One electron on the bare nuclei of C₃H₅N₂P (SMILES Pc1ncc[nH]1)

The 11 nuclei of C₃H₅N₂P are fixed by this idealized Z-matrix, in bohr and degrees:
P1
C2 P1 3.45
N3 C2 2.5 P1 124
C4 N3 2.6 C2 105 P1 180
C5 C4 2.6 N3 111 C2 0
N6 C5 2.6 C4 105 N3 0
H7 P1 2.65 C2 97 N3 45
H8 P1 2.65 C2 97 N3 −45
H9 C4 2.05 N3 121 C2 180
H10 C5 2.05 C4 133 N3 180
H11 N6 1.9 C2 125 P1 0
One nonrelativistic electron in ℝ³ has H = −½Δ − Σ Zᵢ/rᵢ in atomic units. We enclose the deepest levels of this ion, C₃H₅N₂P⁵¹⁺.

Bounds are rounded outwards (lower ones down, upper ones up). Percentages come from the printed numbers.

Near a nucleus Z, the other 10 attract by Φ + U₁ + U₂ + …, where the multipole Uₗ has the angular mean square (Mₗrˡ)²/(2l+1), so M₁ is the field. Its 1s level should be near e = −Z²/2 − Φ. Distances are shown rounded, but all sums use them unrounded.
P1: Φ = 6/3.45 + 7/5.27 + 6/7.41 + 6/7.52 + 7/5.35 + 2×1/2.65 + 1/9.23 + 1/9.35 + 1/5.77 ≈ 7.125, so e ≈ −119.625. The fields, 0.50 from C2, 0.25 from N3, 0.24 from N6, 0.14 from H7 and 6 more, combine to M₁ = 1.19; M₂ = 0.199 and M₃ = 0.069.

Cutting space into disjoint balls and their exterior, with Neumann conditions, lowers every level. For a nucleus alone in a ball of radius d, the slopes of hydrogen's regular s and p solutions at Zd give floors, in units of Z²: P (d = 1) has its first two levels above −0.501×225 and −0.126×225; N (d = 0.7) has no level under −0.508×49; C (d = 0.7) has no level under −0.522×36; H (d = 0.6) has no level under −2.557. In N6's ball the others attract by at most Σ Z/(distance − 0.7) ≈ 15/4.65 + 6/1.88 + 7/3.51 + 6/3.43 + 6/1.9 + 2×1/6.14 + 1/5.43 + 1/3.38 + 1/1.2, which rounds up to 15.0. The exterior's potential is harmonic, so it is lowest on some ball's surface. For each ball, here are that attraction, the floors under its first two levels, and the floor under the potential on its surface.
ball | others | first | second | surface
P1 | 9.3 | −122.1 | −37.7 | −24.3
C2 | 17.8 | −36.6 | – | −26.4
N3 | 14.6 | −39.5 | – | −24.6
C4 | 14.5 | −33.3 | – | −23.1
C5 | 14.3 | −33.1 | – | −22.9
N6 | 15.0 | −39.9 | – | −25.0
H11 (the worst H) | 14.9 | −17.5 | – | −16.6
So at most one level lies under ρ = −39.9, set by N6's first level, and the ground energy is at least −122.1, against −1352 for the united atom. The balls tried give no ρ a full hartree above the 1s levels of C and N, so those aren't enclosed.

With that count, Temple's lower bound lies about σ²/(−39.9 − e) under the energy of a trial function with variance σ². A plain 1s has σ² ≈ M₁²/Z² + 9M₂²/2Z⁴ + 45M₃²/Z⁶. The factor 1 + Σ Uₗ(1/(lZ²) + r/((l+1)Z)), over l ≤ L, cancels those multipoles and gains about 9M₁²/4Z⁴ + 15M₂²/2Z⁶ + 525M₃²/8Z⁸.
P1: σ² ≈ 1.19²/225 + 0.199²/11250 + 0.069²/253125 ≈ 0.0063, and with every remainder bounded it is at most 0.0064, costing 0.0064/79.7 = 8.0×10⁻⁵. Polarizing gains 6.3×10⁻⁵ + 2.6×10⁻⁸ + 1.2×10⁻¹⁰, and leaves σ² ≤ 4.0×10⁻⁶, 5.0×10⁻⁸, 3.0×10⁻⁸ for L = 1, 2, 3.

Temple's and Ritz's bounds take 0.1 s of interval arithmetic. The table has the level's enclosure without polarization, its widths before rounding as L grows, and the best enclosure.
level | near | L=0 | widths at L=1, 2, 3 | best | width/Φ
1 | P1 | [−119.625073, −119.624992] | 5×10⁻⁸, 6×10⁻¹⁰, 3×10⁻¹⁰ | [−119.625056207, −119.625056205] | 3×10⁻⁸%

To more digits P1's e is in [−119.6249928, −119.6249927], so level 1 lies between 6.34×10⁻⁵ and 6.36×10⁻⁵ below it. The balls' −122.1 was 2.1% too low.